Gap of a valence-bond solid of spin 5/2

An infinite chain repeats the sites A, B, of spins 5/2, 5/2. H = Σhᵢ has 3P(4) + P(5) on AB and P(3) + 3P(4) + 3P(5) on BA, where P(J) projects two neighbours on total spin J. Bound the bulk gap Δ.

All bounds are rounded outwards (lower ones down, upper ones up). The percentage width comes from the printed bounds, as does the percentage after “at least”, which is rounded down.

The ground state Ω has n = 2, 3 spin-½ singlets on AB, BA, which caps J at 3, 2, and is unique by the AKLT argument. With x = Sᵢ·Sᵢ₊₁:
AB: J = 0, 1, 2, 3, 4, 5 has x = −35/4, −31/4, −23/4, −11/4, 5/4, 25/4, so h = −(4x + 35)(4x + 31)(4x + 23)(4x + 11)(52x − 335)/58060800
BA: J = 0, 1, 2, 3, 4, 5 has x = −35/4, −31/4, −23/4, −11/4, 5/4, 25/4

Upper bounds. The single mode ΣuᵢSᵢᶻΩ is orthogonal to Ω. Sᵢᶻ raises a bond's total spin J by at most 1, so the bond costs K|uᵢ − uᵢ₊₁|², with K the product of the top J's probability, the mean squared matrix element and the first penalty. Correlations are ⟨SᵢᶻSⱼᶻ⟩ = (Sᵢ+1)(Sⱼ+1)/3 times −n/(n+2) for each bond between.
bond | J: probability | squared element | K | −n/(n+2)
AB | 0: 1/8, 1: 63/200, 2: 7/20, 3: 21/100 | 3 → 4: 20/21 | 3/5 | −1/2
BA | 0: 2/9, 1: 7/15, 2: 14/45 | 2 → 3: 27/20 | 21/50 | −3/5
For uᵢ = (−1)ⁱ a cell has energy 102/25 and squared norm 77/3, so Δ ≤ 306/1925. Optimizing a plane wave that alters Ω's matrix-product tensors on 1, 2, 3 sites (17, 98, 486 parameters, 2 s) gives Δ ≤ 0.141, 0.101, 0.0957 at a phase per cell of 0. On 2 sites, waves with Sᶻ = 0, 1, 2 give 0.101, 0.101, 0.270.

On three sites the penalized spins of the two bonds overlap by 6j symbols. The lowest sectors of h₁ + h₂ with several states in which both bonds can be penalized:
sites | total spin | bond spins | overlaps | least nonzero level
ABA | 3/2 | 4 × 3,4 | [[√21/14,1/14]] | 98E³ − 686E² + 1434E − 783 = 0, E = 0.8491
ABA | 5/2 | 4,5 × 3,4,5 | [[19√7/84,1/4,√11/84], [5√77/252,√11/84,1/252]] | 0.4697
ABA | 7/2 | 4,5 × 3,4,5 | [[√77/14,1/2,1/7], [√77/21,1/7,1/42]] | 0.1301
ABA | 9/2 | 4,5 × 3,4,5 | [[√35/28,19/28,√91/28], [√65/12,√91/28,1/12]] | 3528E⁴ − 38808E³ + 140615E² − 199236E + 94446 = 0, E = 1.029
ABA | 11/2 | 4,5 × 3,4,5 | [[−√13/6,1/2,√14/6], [√182/18,√14/6,2/9]] | 162E³ − 1782E² + 6041E − 6384 = 0, E = 2.189
ABA | 13/2 | 4,5 × 4,5 | [[−1/2,√3/2], [√3/2,1/2]] | 4
BAB has the same least levels as ABA.
Over all sectors, listed or not, the nonzero levels are at least 0.1301 on ABA and BAB. As H² ≥ Σ(hᵢ + hᵢ₊₁)² − Σhᵢ², and h² is at most its largest weight times h, H² ≥ γH holds with γ, set by AB, equal to 0.1301 + 0.1301 − 3, which is not positive.

Lower bounds. Let εₘ be the least nonzero level of m consecutive terms with open ends. Terms more than 1 apart commute, so their products are ≥ 0, and ‖h‖ ≤ 3. Squaring the block and adding its translates, as Knabe did, then gives Δ ≥ (mεₘ − 3)/(m − 1), which no length below makes positive. More flexibly, a semidefinite program makes Σᵢⱼhᵢhⱼ/(m − |i − j|) − γΣhᵢ/m + Y⊗1 − 1⊗Y ≥ 0 on the block, where Y acts on the excited states of m − 1 terms, within each total spin. Over all translates Y cancels and only distant products are missing, so H² ≥ γH and Δ ≥ γ.
m | largest matrix | εₘ ≥ | its total spin and sites | unknowns in Y | γ | seconds
2 | 6 | 0.1301 | 7/2, ABA | 5 | fails (≈ −1.5) | 0.06
3 | 24 | 0.1172 | 2, ABAB | 114 | fails (≈ −0.14) | 0.2
4 | 120 | 0.1150 | 7/2, ABABA | 2704 | 0.0709 | 9

What mattered at m = 4. Each version of that inequality is limited by a worst block state (uncertified), whose products at distance 0, 1, … add up to about the best γ, in units of its energy. With Y = 0 it has 16, 34, 34, 16% of its energy on successive terms (averaged over degenerate states), whereas Y forces equal shares, on average over where the block starts.
version | % of its energy in the leading parts of h | products by distance | γ
Y = 0 | BA(3): 57, AB(4): 28, AB(5): 8, BA(4): 7, the rest: <1 | 1.702, −2.262, 0.280, 0.009 | none
no products beyond distance 1 | BA(3): 46, AB(4): 30, BA(4): 13, AB(5): 10, the rest: 1 | 1.883, −2.392 | none
full | BA(3): 64, AB(4): 24, AB(5): 7, BA(4): 5, the rest: <1 | 1.5785, −1.7776, 0.2599, 0.0101 | 0.0709

So 0.0709 ≤ Δ ≤ 0.0957, a width of 26% of the upper bound. The bound from the best explicit u above is too high by at least 66%.